9 + 1 unequal charges on the sphere S² with the inverse-cube repulsion 1/r³

10 classical particles lie on the unit sphere in ℝ³: 9 of kind A with charge q = 1 and 1 of kind B with charge q = 3. A pair at chord distance r has the energy qq′ times 1/r³. Enclose the lowest total energy E₀.

Bounds are rounded outwards (lower ones down, upper ones up). Unless stated otherwise, gaps come from the printed bounds.

With t = x·y = 1 − r²/2, two unit charges have f(t) = 1/(2 − 2t)^(3/2). The zonal polynomials of S² are P₁ = t, P₂ = (3t² − 1)/2, P₃ = (5t³ − 3t)/2, P₄ = (35t⁴ − 30t² + 3)/8, … By the addition theorem, Σ_ij z_i z_j P_k(t_ij) ≥ 0 for any weights z.

First take z = q. Then any h = Σ c_k P_k ≤ f with c₁, c₂, … ≥ 0 gives E₀ ≥ [144c₀ − 18h(1)]/2, as Σq = 12 and Σq² = 18. That is the Delsarte–Yudin problem for M = 8 equal particles. If their low multipoles vanished, a particle's partners would have Σ t^j = M⟨t^j⟩ − 1, with the uniform average ⟨t^j⟩, that is −1, 1.6667, −1, 0.6, … The best h of degree m touches f at the nodes t of their Gauss or Radau rule, with weights w, and proves 9 Σ w f. The table uses the unrounded t and w.
m | t (w) | f(t) | lower bound
1 | −1/7 (7) | 0.2894 | 18.23
2 | −1 (1.6), 1/9 (5.4) | 0.1250, 0.4219 | 22.30
3 | −0.729 (2.72), 0.229 (4.28) | 0.1556, 0.5220 | 23.92

A single h touches f at the same t for all pairs, whatever their charges. Instead give pairs of the kinds a and b their own h_ab = c_ab + Σ G_k[a, b] P_k ≤ f. If the matrices G_k are positive semidefinite, each multipole term T_k = ½ Σ_ij q_i q_j G_k[a_i, a_j] P_k(t_ij) is nonnegative, and E is a constant plus Σ_pairs qq′(f − h_ab) + Σ T_k. A certificate of degree 4, checked in interval arithmetic, is
h_AA = 0.74029 + 1.1994 P₁ + 0.923 P₂ + 0.4662 P₃ + 0.1273 P₄
h_AB = 0.56164 + 0.7526 P₁ + 0.4201 P₂ + 0.116 P₃ − 0.0083 P₄
The lone B has no pair of its own, and G_k[B, B] = 0.4723, 0.1913, 0.0289, 0.0006. The G_k pass an exact positivity test, with determinants 7.0×10⁻⁵, 8.6×10⁻⁵, 1.7×10⁻⁵, 7.5×10⁻⁶. The constant is qq′c_ab for each pair, less ½q² Σ_k G_k[a, a] for each particle:
E₀ ≥ 36 × 0.74029 + 27 × 0.56164 − 4.5 × 2.7159 − 4.5 × 0.6931 = 26.47422.

Semidefinite programs give the best certificates. The middle columns are the dual optimum's nearest shell with at least 0.05 partners, as t (partners), and are uncertified.
degree | A around A | A around B | lower bound | seconds
1 | −0.065 (8) | −0.232 (9) | 18.57 | 0.06
2 | 0.222 (6.12) | −0.018 (7.05) | 23.26 | 0.08
4 | 0.411 (4.09) | 0.15 (5.34) | 26.477 | 0.1
5 | 0.411 (4.09) | 0.15 (5.34) | 26.477 | 0.2
9 | 0.416 (4.03) | 0.143 (5.4) | 26.504 | 0.3
16 | 0.416 (4.03) | 0.144 (5.39) | 26.506 | 0.5

The best of 800 numerical descents (point group C3v) has its nearest pairs in these ranges (up to four in a row).
pairs | t (partners) | energy of all such pairs
A around A | 0.47 to 0.37 (4), −0.42 (0.67), −0.48 to −0.49 (2), −0.56 (0.67) | 17.8305
A around B | 0.23 (3), −0.07 (3), −0.78 (3) | 8.9061
So 26.506 ≤ E₀ ≤ 26.737. Relative to the upper bound, the gap is 11% with a single h of degree 3, and with matrices 31% at degree 1, 13% at 2, 0.97% at 4, 0.97% at 5, 0.87% at 9 and 0.86% at 16.

From unrounded values, the last gap comes from f − h on AB pairs (31%), f − h on AA pairs (20%), T₄ (17%), T₃ (16%) and other terms, each no larger (16% in all). In the degree-16 certificate, the top eigenvectors of G₁, G₂, …, times the charges, weight a B 1.9, 1.36, 0.78, −0.3 times as much as an A, against the charge ratio 3.